Casimir bounds for Mn₉ as a ring of 9 with second-neighbour bonds

All 9 sites are Mn²⁺ (s = 5/2). H = Σ J Sᵢ·Sⱼ over 18 bonds (model values, cm⁻¹):
J = 3 on the path 1–2–…–9, 1–3, 1–8, 1–9, 2–4, 2–9, 3–5, 4–6, 5–7, 6–8, 7–9
Bound E₀, the lowest of its 1.0×10⁷ energies, by splitting H into solvable pieces.

Bounds are rounded outwards (lower ones down, upper ones up). Gaps, the slack and its shares come from the printed numbers.

If H is a sum of pieces, E₀ is at least the sum of their lowest eigenvalues. S(A) sums the spins on the sites A, so S(A)² = Σ s(s+1) + 2Σ Sᵢ·Sⱼ. Two such spins of sizes a and b, coupled to c (written a ⊗ b → c), have S(A)·S(B) = [c(c+1) − a(a+1) − b(b+1)]/2. Images are under the 18 symmetries generated by (1 2)(3 9)(4 8)(5 7) and (2 9)(3 8)(4 7)(5 6).

Minimizing each bond, E₀ ≥ −18×3×(5/2)×(5/2 + 1) = −472.5. That would need S₁·S(2,3,8,9) = −4×8.75 = −35, below its minimum −27.5.

A star is a site with some of its neighbours. A linear program shares the couplings among stars:
  1.5 S₁·S(2,3,8,9) ≥ −1.5×(5/2)×(10 + 1) = −41.25 [9 images]
Pairs in several pieces get their full J: 2×1.5 = 3 on 1–2, 1–3 (and pairs equivalent by symmetry). So E₀ ≥ −9×41.25 = −371.25. No weights do better: ⟨Sᵢ·Sⱼ⟩ = −7.5 on 1–2, 1–9, 2–3, 3–4, 4–5, 5–6, 6–7, 7–8, 8–9; −6.25 on 1–3, 1–8, 2–4, 2–9, 3–5, 4–6, 5–7, 6–8, 7–9 obeys all such inequalities at this energy. But it makes S(1,2,3)² = 26.25 + 2×(−2×7.5 − 6.25) = −16.25, below its minimum 0.75.

Adding triangles:
  0.75 S₁·S(3,8) ≥ −0.75×(5/2)×(5 + 1) = −11.25 [9 images]
  0.75 S(1,2,3)² ≥ 0.75×(1/2)×(3/2) = 0.5625 [9 images]
Pairs in several pieces get their full J: 2×1.5 = 3 on 1–2; 1.5 + 2×0.75 = 3 on 1–3 (and pairs equivalent by symmetry). Subtract the squares' s(s+1) terms, 20.25×8.75 = 177.1875. So E₀ ≥ −9×11.25 + 9×0.5625 − 177.1875 = −273.375. Bicliques such as S(1,2)·S(3,9) gain nothing.

S(A)², S(B)² and S(A)·S(B) commute, so mixed pieces are solvable too, bonded or not:
  (8/17) S(1…9)² ≥ (8/17)×(1/2)×(3/2) = 6/17
  −(2/3) S₁·S(4,5,6,7) + (5/18) S(4,5,6,7)² is least at 5/2 ⊗ 3 → 11/2: −(2/3)×(15/2) + (5/18)×12 = −5/3 [9 images]
  (10/51) S(1,3)·S(2,5,8) + (5/18) S(1,3)² − (25/918) S(2,5,8)² is least at 3 ⊗ 15/2 → 9/2: (10/51)×(−51/2) + (5/18)×12 − (25/918)×(255/4) = −245/72 [9 images]
Pairs in several pieces get their full J: 16/17 + 3×5/9 + 2×10/51 = 3 on 1–2, 1–3; 16/17 + 5/9 − 3×25/459 − 2×2/3 = 0 on 1–4; 16/17 + 2×10/51 − 2×2/3 = 0 on 1–5 (and pairs equivalent by symmetry). Subtract the squares' s(s+1) terms, (37/2)×(35/4) = 1295/8. So E₀ ≥ 6/17 − 9×5/3 − 9×245/72 − 1295/8 = −7043/34.

Any state's mean energy bounds E₀ from above. A collinear state with 2, 3, 6, 7 down frustrates 1–8, 1–9, 2–3, 4–5, 6–7, 8–9 and gives −12×18.75 + 6×18.75 = −112.5. In a coupled state Sᵢ acts as gᵢS(A) (projection theorem), with g = 1 at first. Joining A to B adds the energy K times the product S(A)·S(B), where K = Σ J gᵢgⱼ over the bonds between them:
  Align S(1,4,7) to 15/2: g = 1/3.
  Align S(2,5,8) to 15/2: g = 1/3.
  Align S(3,6,9) to 15/2: g = 1/3.
  S(1,4,7) with S(3,6,9), 15/2 ⊗ 15/2 → 8: product (72 − 63.75 − 63.75)/2 = −27.75, K = 6×3×(1/3)×(1/3) = 2, energy −55.5; g scales by 1/2 and 1/2.
  S(1,3,4,6,7,9) with S(2,5,8), 8 ⊗ 15/2 → 1/2: product (0.75 − 72 − 63.75)/2 = −67.5, K = 12×3×(1/6)×(1/3) = 2, energy −135.
So E₀ ≤ −55.5 − 135 = −190.5, with S = 1/2.

method | certified E₀ | relative gap to −197.68
18 bonds | ≥ −472.50 | 139%
+ 99 stars | ≥ −371.25 | 88%
+ 9 triangles | ≥ −273.38 | 38%
+ 9 bicliques | ≥ −273.38 | 38%
19 pieces as above | ≥ −207.15 | 4.8%
SDP, ⟨O†O⟩ ≥ 0 for O linear in the spins (4 moments, <0.1 s) | ≥ −236.26 | 20%
SDP, O quadratic (54 moments, <0.1 s) | ≥ −201.05 | 1.7%
collinear | ≤ −112.50 | 43%
coupled | ≤ −190.50 | 3.6%
matrix-product state (80 multiplets kept, S = 1/2, 2 s) | ≤ −197.68 | 0

Uncertified ⟨Sᵢ·Sⱼ⟩, averaged over images, in the matrix-product state (coupled state in brackets): −3.51 (−3.53) on 1–2, −3.81 (−3.53) on 1–3. The last split's slack, −197.68 + 207.15 = 9.47, divides among its pieces by how far their means in that state (from unrounded correlations) exceed their minima:
piece | mean | minimum | share with images
(10/51) S(1,3)·S(2,5,8) + (5/18) S(1,3)² − (25/918) S(2,5,8)² | −2.85 | −245/72 | 53%
−(2/3) S₁·S(4,5,6,7) + (5/18) S(4,5,6,7)² | −1.17 | −5/3 | 47%
(8/17) S(1…9)² | 6/17 | 6/17 | 0%